A particle in a polyiamond of 35 triangles

·· ·· ▲A ▼B ▲C ▼D ▲E ·· ·· ··
▼F ▲G ▼H ▲I ▼J ▲K ▼L ▲M ·· ··
▲N ▼O ▲P ▼Q ▲R ▼S ▲T ▼U ▲V ▼W
·· ▲X ▼Y ▲Z ▼a ▲b ▼c ▲d ·· ··
·· ▼e ·· ▼f ▲g ▼h ·· ▼i ·· ··

These equilateral triangles of side 1 are joined along their common edges. Bound the lowest eigenvalue λ₁ of the continuum −∇² with hard walls. Then enclose the next levels.

Bounds are rounded outwards (lower ones down, upper ones up), and the tabulated levels μ are rounded down. Gaps and ratios come from the printed bounds.

The area is 35√3/4, so Faber–Krahn gives λ₁ ≥ 1.198. Along the three lattice directions, chord lengths ℓ are at most (5, 5, 4) in J, P, Q, S and T; (5, 4, 4) in I, K, R, Y and c; (4, 4, 4) in Z, a and b. Each chord costs at least π²/ℓ², |∇ψ|² is 2/3 of the three squared derivatives' sum, and no triangle, listed or not, has a smaller Σ1/ℓ² than the first, so λ₁ ≥ (2π²/3)(1/25 + 1/25 + 1/16) ≥ 0.9376.

Crouzeix–Raviart functions are linear on each triangle and match only at edge midpoints. Their lowest level μ obeys μu = 16u − 4s, where s sums u over the other edges of an edge's two triangles. By Collatz–Wielandt, the largest s/u for any positive u on the 42 inner edges bounds μ from below:

edge | u | s | s/u ≤
AB | 17 | 35 + 27 = 62 | 3.648
AH | 35 | 17 + 45 + 65 = 127 | 3.629
BC | 27 | 17 + 27 + 55 = 99 | 3.667
CD | 27 | 27 + 55 + 15 = 97 | 3.593
CJ | 55 | 27 + 27 + 75 + 72 = 201 | 3.655
DE | 15 | 27 + 28 = 55 | 3.667
EL | 28 | 15 + 57 + 31 = 103 | 3.679
FG | 24 | 45 + 42 = 87 | 3.625
GH | 45 | 35 + 24 + 42 + 65 = 166 | 3.689
GO | 42 | 24 + 45 + 27 + 57 = 153 | 3.643
HI | 65 | 35 + 45 + 75 + 84 = 239 | 3.677
IJ | 75 | 55 + 65 + 84 + 72 = 276 | 3.680
IQ | 84 | 65 + 75 + 79 + 91 = 310 | 3.691
JK | 72 | 55 + 75 + 57 + 79 = 266 | 3.695
KL | 57 | 28 + 72 + 79 + 31 = 210 | 3.685
KS | 79 | 72 + 57 + 89 + 74 = 292 | 3.697
LM | 31 | 28 + 57 + 28 = 113 | 3.646
MU | 28 | 31 + 49 + 23 = 103 | 3.679
NO | 27 | 42 + 57 = 99 | 3.667
OP | 57 | 42 + 27 + 79 + 60 = 208 | 3.650
PQ | 79 | 84 + 57 + 60 + 91 = 292 | 3.697
PY | 60 | 57 + 79 + 33 + 52 = 221 | 3.684
QR | 91 | 84 + 79 + 89 + 84 = 336 | 3.693
RS | 89 | 79 + 91 + 84 + 74 = 328 | 3.686
Ra | 84 | 91 + 89 + 64 + 64 = 308 | 3.667
ST | 74 | 79 + 89 + 49 + 56 = 273 | 3.690
TU | 49 | 28 + 74 + 56 + 23 = 181 | 3.694
Tc | 56 | 74 + 49 + 51 + 32 = 206 | 3.679
UV | 23 | 28 + 49 + 7 = 84 | 3.653
VW | 7 | 23 | 3.286
XY | 33 | 60 + 9 + 52 = 121 | 3.667
Xe | 9 | 33 | 3.667
YZ | 52 | 60 + 33 + 64 + 35 = 192 | 3.693
Za | 64 | 84 + 52 + 35 + 64 = 235 | 3.672
Zf | 35 | 52 + 64 + 13 = 129 | 3.686
ab | 64 | 84 + 64 + 51 + 35 = 234 | 3.657
bc | 51 | 56 + 64 + 35 + 32 = 187 | 3.667
bh | 35 | 64 + 51 + 13 = 128 | 3.658
cd | 32 | 56 + 51 + 9 = 116 | 3.625
di | 9 | 32 | 3.556
fg | 13 | 35 + 13 = 48 | 3.693
gh | 13 | 35 + 13 = 48 | 3.693

So μ ≥ 16 − 4×292/79 = 96/79, from KS and PQ. Liu's bound 1/λ₁ ≤ 1/μ + (0.1893h)² allows for what such functions miss on triangles of side h. With h = 1 it gives λ₁ ≥ 1.164. From above, take a continuous piecewise linear ψ with these values on the lattice with h = 1/2, where dots lie on the wall:

             ·   ·   ·   ·   ·
           ·   5   6   6   4   ·
 ·   ·   ·   7  11  13  11   7   ·
   ·   3   8  14  17  17  13   7   ·
     ·   6  13  18  20  18  12   6   ·   ·   ·
   ·   3   9  15  19  19  15   8   3   0   ·
 ·   ·   ·   9  15  17  15   9   ·   ·   ·
       ·   3   8  12  12   8   3   ·
     ·   1   ·   6   8   6   ·   1   ·
       ·   ·   ·   3   3   ·   ·   ·
         ·       ·   ·   ·       ·

With Σψ² = 5946 and Σψψ′ = 16127 over neighbouring pairs, λ₁ ≤ 32(17838 − 16127)/(17838 + 16127) ≤ 1.613. On finer meshes, the same two methods give:

h | edges | μ | lower | upper | gap/upper | time
1/2 | 189 | 1.409 | 1.391 | 1.601 | 13% | 20 ms
1/4 | 798 | 1.4588 | 1.454 | 1.533 | 5.2% | 40 ms
1/8 | 3276 | 1.4787 | 1.477 | 1.508 | 2.1% | 90 ms
1/16 | 13272 | 1.4867 | 1.486 | 1.499 | 0.87% | 2.0 s (also bounding λ₂ to λ₉)

The finest mesh also proves λ₂ ≥ ρ = 3.57. For a normalized trial state u of energy Λ < ρ and a field σ with div σ = −Λu, let η² = ∫|σ − ∇u|². Lehmann–Goerisch gives 1/λ₁ ≤ 1/Λ + ρη²/(Λ²(ρ − Λ)).

degree | triangles | η² | lower | upper Λ | gap/upper | time
2 | 140 | 0.023 | 1.469 | 1.5088 | 2.6% | 30 ms
4 | 140 | 0.0059 | 1.486 | 1.497 | 0.73% | 40 ms
2 | 296, graded | 0.00307 | 1.4900 | 1.4953 | 0.35% | 30 ms
4 | 452, graded | 2.8×10⁻⁵ | 1.492594 | 1.492643 | 0.0033% | 0.1 s

With λ₆ ≥ 7.6 and five trial states of degree 4, the matrix form of the same bound gives:

level | Liu, h = 1/16 | lower | upper | upper over λ₁'s
2 | 3.572 | 3.58316 | 3.58333 | 2.40
3 | 3.876 | 3.89627 | 3.89664 | 2.61
4 | 6.251 | 6.27063 | 6.27128 | 4.20
5 | 6.884 | 6.9212 | 6.9249 | 4.64